Ground state of a quantum graph with three independent loops and two Dirichlet ends

The wires are AB, AC, AE, BC, BD, BE, CD, DO, EO of length 1. On each, the Hamiltonian is −d²/dx². At an end marked O, ψ = 0. At the vertices A to E, ψ is continuous and its outgoing slopes add up to zero. Bound the lowest level λ₁.

Bounds are rounded outwards (lower ones down, upper ones up), and the tabulated energies are rounded up. Gaps come from the printed bounds.

The total length is 9, and every point has two routes to O that share no wire, so rearrangement onto an interval gives λ₁ ≥ π²/81 ≥ 0.121.

The torsion function w solves −w″ = 1. Its vertex values, named after the vertices, obey Σ(own − neighbour's)/ℓ = Σℓ/2, summed over a vertex's wires, of lengths ℓ:

6A − 2B − 2C − 2E = 3
−A + 4B − C − D − E = 2
−2A − 2B + 6C − 2D = 3
−2B − 2C + 6D = 3
−2A − 2B + 6E = 3

So (A, B, C, D, E) = (32, 31, 32, 24, 24)/6.

wire | ℓ | w, with x from the first end | maximum | ∫w | ∫w²
AB | 1 | 16/3 + x/3 − x²/2 | 97/18 at x = 1/3 | 16/3 | 28.45
AC | 1 | 16/3 + x/2 − x²/2 | 131/24 at x = 1/2 | 65/12 | 29.34
AE | 1 | 16/3 − 5x/6 − x²/2 | 16/3 at A | 19/4 | 22.71
BC | 1 | 31/6 + 2x/3 − x²/2 | 97/18 at x = 2/3 | 16/3 | 28.45
BD | 1 | 31/6 − 2x/3 − x²/2 | 31/6 at B | 14/3 | 21.89
BE | 1 | 31/6 − 2x/3 − x²/2 | 31/6 at B | 14/3 | 21.89
CD | 1 | 16/3 − 5x/6 − x²/2 | 16/3 at C | 19/4 | 22.71
DO | 1 | 4 − 7x/2 − x²/2 | 4 at D | 25/12 | 5.68
EO | 1 | 4 − 7x/2 − x²/2 | 4 at E | 25/12 | 5.68

For a positive function, the least value of −w″/w is a lower bound (Barta), so λ₁ ≥ 1/max w ≥ 0.1832. As a trial state, w gives λ₁ ≤ ∫w/∫w² ≈ 39.08/186.8, at most 0.2093.

A bound on λ₂ comes from the trace of the Green function. Between vertices it is the inverse R of the conductance matrix, and 66R has the lower triangle

A: 64
B: 44 55
C: 46 44 64
D: 30 33 36 45
E: 36 33 30 21 45

Setting ψ = 0 at all vertices lowers no level, and reduces Σ1/λₙ by T = Σℓ(Rᵤᵤ + Rᵤᵥ + Rᵥᵥ)/3 = (163 + 174 + 145 + 163 + 133 + 133 + 145 + 45 + 45)/198 = 191/33. It leaves the lowest levels π² and π². So 1/λ₁ ≤ T + 1/π², or λ₁ ≥ 0.1698, and 1/λ₂ ≤ T + 2/π² − 1/0.2093, or λ₂ ≥ 0.824.

With more digits, the energy of w is 39.0833/186.797 ≈ 0.20923, and its variance is 9/186.797 − 0.20923² ≈ 0.00440. Temple's bound is 0.20923 − 0.00440/(0.824 − 0.20923), so λ₁ ≥ 0.2020, above Barta's 0.1832. Each further step solves −v″ = w and replaces w by v. The table gives its energy and variance, and Temple's bound both with λ₂ ≥ 0.824 and with λ₂ ≥ 1.85, which an exact count of levels proves.

step | upper | variance | lower, with 0.824 | with 1.85 | smaller gap/upper | time so far
1 | 0.20923 | 0.00440 | 0.2020 | 0.2065 | 1.3% | <1 ms
2 | 0.208595986 | 6.38×10⁻⁶ | 0.2085856 | 0.2085920 | 0.0019% | 2 ms
3 | 0.20859404962 | 2.4×10⁻⁸ | 0.208594010 | 0.208594034 | 7.5×10⁻⁶% | 3 ms